Ising model on the bcc lattice, with J₁, J₂, J₃, J₄ and J₆

The infinite bcc lattice consists of the integer points (x, y, z) with all three coordinates even or all odd, with metric R² = x² + y² + z². Each site has a spin σ = ±1, and H = Σ J σᵢσⱼ, counting each pair once, with couplings labelled by symmetry class.

class | R² | example | pairs per site
1 | 3 | (0,0,0) to (1,1,1) | 4
2 | 4 | (0,0,0) to (2,0,0) | 3
3 | 8 | (0,0,0) to (2,2,0) | 6
4 | 11 | (0,0,0) to (3,1,1) | 12
6 | 16 | (0,0,0) to (4,0,0) | 3

Bound the ground-state energy per site, E₀, for (J₁, J₂, J₃, J₄, J₆) = (−4, 2, −1, 1, −1), (−5, −2, −1, 1, 1), (−12, 8, 5, 2, −1) and (3, 1, 1, 1, −1).

With spatial averages C = ⟨σᵢσⱼ⟩, the energy per site is E = 4J₁C₁ + 3J₂C₂ + 6J₃C₃ + 12J₄C₄ + 3J₆C₆. An inequality that holds in every state of a small cluster can be averaged over all the cluster's symmetry images. That makes it a linear constraint on these moments in any configuration, periodic or not. Below, a, b, c, … are the values on a cluster's sites, in order, and brackets give the classes of their pairs. Each step adds a constraint that the last optimum violates, and minimizes E again. The steps were picked from a wider search, with the final certificate known.

For (−4, 2, −1, 1, −1), E = −16C₁ + 6C₂ − 6C₃ + 12C₄ − 3C₆. Term by term, E ≥ −43 at the moments (C₁, C₂, C₃, C₄, C₆) = (1, −1, 1, −1, 1).
On the triangle a (0,0,0), b (2,0,0), c (1,1,1) [ac, bc in class 1; ab in 2], ⟨(a+b−c)²⟩ = 3 − 4C₁ + 2C₂ ≥ 1, as the sum is odd, so L₁ = 1 − 2C₁ + C₂ ≥ 0. It was −2 at the last optimum; now linear programming gives E ≥ −31 at (1, 1, 1, −1, 1).
On the right triangle a (−2,0,0), b (0,2,0), c (1,1,1) [bc in 1; ab in 3; ac in 4], (a−b+c)² ≥ 1 gives L₂ = 1 − C₁ − C₃ + C₄ ≥ 0. It was −2; now E ≥ −21 at (0, −1, 0, −1, 1).
On (0,0,0), (4,0,0), (1,1,1) [ac in 1; bc in 4; ab in 6], (b+c−a)² ≥ 1 gives L₃ = 1 − C₁ + C₄ − C₆ ≥ 0. It was −1; now E ≥ −18 at (0, −1, 0, −1, 0).
On (0,0,0), (0,2,0), (3,1,1) [ab in 2; ac, bc in 4], (a+b+c)² ≥ 1 gives L₄ = 1 + C₂ + 2C₄ ≥ 0. It was −2; now E ≥ −15 at (0, −1, 1, 0, 1).
The certificate is E + 15 = 4L₁ + 6L₂ + 2L₃ + 2L₄ + (1 − C₆), in which no term is negative. From above, a search of periodic cells suggests σ = −1 only where x + y + z ≡ 0, 1 mod 4 (4-site cell, B32 order). Per cell 8 of 16, 12 of 12, 0 of 24, 24 of 48 and 0 of 12 pairs are antiparallel, which matches the optimum, so E₀ = −15.
Relative to the ordering energy (a uniformly random configuration’s energy minus this one’s), 15, the gap went 187%, 107%, 40%, 20%, 0, and dropping one constraint reopens it to 47% (L₁), 67% (L₂), 27% (L₃) or 20% (L₄). For general couplings the multipliers are (3J₂ − 2J₁ − 6J₄)/2 on L₁, −6J₃ on L₂, 6J₃ + 6J₄ − 2J₁ − 3J₂ on L₃, (2J₁ + 3J₂ + 6J₄)/2 on L₄ and 2J₁ + 3J₂ − 6J₃ − 6J₄ − 3J₆ on (1 − C₆). Varying J₂ alone, the proof holds for 5/3 ≤ J₂ ≤ 8/3.

For (−5, −2, −1, 1, 1), E = −20C₁ − 6C₂ − 6C₃ + 12C₄ + 3C₆. With L₁ to L₄, E ≥ −35 at (1, 1, −1, −1, −1).
On (−2,0,0), (0,0,0), (1,1,1) [bc in 1; ab in 2; ac in 4], (a−b+c)² ≥ 1 gives L₅ = 1 − C₁ − C₂ + C₄ ≥ 0. It was −2; now E ≥ −23 at (1, 1, 1, 1, −1).
On the sites of L₃, (a+b−c)² ≥ 1 gives L₆ = 1 − C₁ − C₄ + C₆ ≥ 0. It was −2; now E ≥ −19 at (1/2, 0, 0, −1/2, −1).
On a (1,1,−1), b (−2,0,0), c (0,0,0), d (0,2,0), e (1,1,1) [ac, ad, ce, de in 1; ae, bc, cd in 2; bd in 3; ab, be in 4], ⟨(a+b−c−d+e)²⟩ = 5 − 8C₁ + 2C₂ − 2C₃ + 4C₄ ≥ 1, so L₇ = 2 − 4C₁ + C₂ − C₃ + 2C₄ ≥ 0. It was −1; now E ≥ −53/3 at (1/3, 1/3, 1/3, −1/3, −1).
On (−2,0,0), (2,0,0), (0,2,0) [ac, bc in 3; ab in 6], (a+b−c)² ≥ 1 gives L₈ = 1 − 2C₃ + C₆ ≥ 0. It was −2/3; now E ≥ −17 at (1, 1, 1, 1, 1).
The certificate is E + 17 = 2L₂ + 8L₅ + 2L₆ + 2L₇ + L₈. Take σ = +1 everywhere. Per cell 0 of 4, 0 of 3, 0 of 6, 0 of 12 and 0 of 3 pairs are antiparallel, which matches the optimum, so E₀ = −17.
Relative to the ordering energy, 17, the gap went 106%, 35%, 12%, 3.9%, 0, and dropping one constraint reopens it to 51% (L₅), 5.9% (L₆), 12% (L₇) or 3.9% (L₈). Dropping just L₂ costs nothing. As C₂ = 1 − 3L₂ − L₆ + L₇ + L₈, and C₂ ≤ 1 always, any configuration within ε of E₀ has 1 − (3/2)ε ≤ C₂ ≤ 1.

For (−12, 8, 5, 2, −1), E = −48C₁ + 24C₂ + 30C₃ + 24C₄ − 3C₆. With L₁ to L₈, E ≥ −66 at (1/2, 0, −1, −1/2, 0).
On the centred tetrahedron a (0,0,0), b (2,2,0), c (1,1,1), d (2,0,2), e (0,2,2) [ac, bc, cd, ce in 1; ab, ad, ae, bd, be, de in 3], ⟨(a+b−c+d+e)²⟩ = 5 − 8C₁ + 12C₃ ≥ 1, so L₉ = 1 − 2C₁ + 3C₃ ≥ 0. It was −3; now E ≥ −37 at (0, −1, −1/3, 0, 1).
On a (1,1,−1), b (0,0,0), c (2,0,0), d (0,2,0), e (2,2,0), f (1,1,1), g (1,1,3) [ab, ac, ad, ae, bf, cf, df, ef in 1; af, bc, bd, ce, de, fg in 2; be, cd in 3; bg, cg, dg, eg in 4; ag in 6], ⟨(b+c+d+e+g−a−f)²⟩ = 7 − 16C₁ + 8C₂ + 4C₃ + 8C₄ − 2C₆ ≥ 1, so L₁₀ = 3 − 8C₁ + 4C₂ + 2C₃ + 4C₄ − C₆ ≥ 0. It was −8/3; now E ≥ −141/5 at (−1/10, −1, −2/5, 0, −1).
On a (0,−2,0), b (−2,0,0), c (2,0,0), d (0,2,0), e (0,0,2) [ab, ac, ae, bd, be, cd, ce, de in 3; ad, bc in 6], ⟨(a+b+c+d+e)²⟩ = 5 + 16C₃ + 4C₆ ≥ 1, so L₁₁ = 1 + 4C₃ + C₆ ≥ 0. It was −8/5; now E ≥ −24 at (−1/4, −1, −1/2, 1/4, 1).
On the centred octahedron a (0,0,−2), b (0,−2,0), c (−2,0,0), d (0,0,0), e (2,0,0), f (0,2,0), g (0,0,2) [ad, bd, cd, de, df, dg in 2; ab, ac, ae, af, bc, be, bg, cf, cg, ef, eg, fg in 3; ag, bf, ce in 6], ⟨(a+b+c+d+e+f+g)²⟩ = 7 + 12C₂ + 24C₃ + 6C₆ ≥ 1, so L₁₂ = 1 + 2C₂ + 4C₃ + C₆ ≥ 0. It was −2; now E ≥ −23 at (0, 0, −1/3, −1/2, 1/3).
On a (0,0,−2), b (0,−2,0), c (−2,0,0), d (0,0,0), e (2,0,0), f (0,2,0), g (−1,−1,1), k (1,−1,1), l (−1,1,1), m (1,1,1) [bg, bk, cg, cl, dg, dk, dl, dm, ek, em, fl, fm in 1; ad, bd, cd, de, df, gk, gl, km, lm in 2; ab, ac, ae, af, bc, be, cf, ef, gm, kl in 3; ag, ak, al, am, bl, bm, ck, cm, eg, el, fg, fk in 4; bf, ce in 6], ⟨(2a+b+c−d+e+f+g+k+l+m)²⟩ = 13 + 8C₁ − 4C₂ + 28C₃ + 32C₄ + 4C₆ ≥ 1, so L₁₃ = 3 + 2C₁ − C₂ + 7C₃ + 8C₄ + C₆ ≥ 0. It was −3; now E ≥ −22 at (1/4, 0, −1/6, −1/4, −1/3).
The certificate is E + 22 = 3L₉ + (16/3)L₁₀ + (1/2)L₁₁ + (3/2)L₁₂ + (1/3)L₁₃. Take σ = −1 only where 2x + y − 3z ≡ 0, 2, 6, 12 mod 16 (8-site cell). Per cell 12 of 32, 12 of 24, 28 of 48, 60 of 96 and 16 of 24 pairs are antiparallel, which matches the optimum, so E₀ = −22.
Relative to the ordering energy, 22, the gap went 200%, 68%, 28%, 9.1%, 4.5%, 0, and dropping one constraint reopens it to 9.1% (L₉), 66% (L₁₀), 0.48% (L₁₁), 9.1% (L₁₂) or 4.5% (L₁₃). The simpler choice of σ = −1 only where x − z ≡ 0 mod 4 (2-site cell) has moments (0, −1/3, −1/3, 0, 1), so the certificate's nonzero terms are L₁₁ = 2/3 and L₁₃ = 2, and it lies (1/2)·(2/3) + (1/3)·2 = 1 above the lower bound.

For (3, 1, 1, 1, −1), E = 12C₁ + 3C₂ + 6C₃ + 12C₄ − 3C₆. With L₁ to L₁₃, E ≥ −342/17 at (−1, −11/17, −3/17, −3/17, 1).
On the sites of L₁, (a+b+c)² ≥ 1 gives L₁₄ = 1 + 2C₁ + C₂ ≥ 0. It was −28/17; now E ≥ −18 at (−1, 1, 1, −1, 1).
The certificate is E + 18 = (18/7)L₄ + (6/7)L₁₃ + (9/7)L₁₄ + (54/7)(1 + C₁) + (27/7)(1 − C₆). Take σ = −1 only where x ≡ 0 mod 2 (2-site cell, B2 order). Per cell 8 of 8, 0 of 6, 0 of 12, 24 of 24 and 0 of 6 pairs are antiparallel, which matches the optimum, so E₀ = −18.
Relative to the ordering energy, 18, the gap went 12%, 0, and dropping one constraint reopens it to 50% (L₁₃) or 12% (L₁₄). Dropping just L₄ costs nothing. The simpler choice of σ = +1 everywhere has moments (1, 1, 1, 1, 1), so the certificate's nonzero terms are L₄ = 4, L₁₃ = 20, L₁₄ = 4 and 1 + C₁ = 2, and it lies (18/7)·4 + (6/7)·20 + (9/7)·4 + (54/7)·2 = 48 above the lower bound.

The searches whose results were kept took 0.05 s, with candidate clusters and inequalities already listed.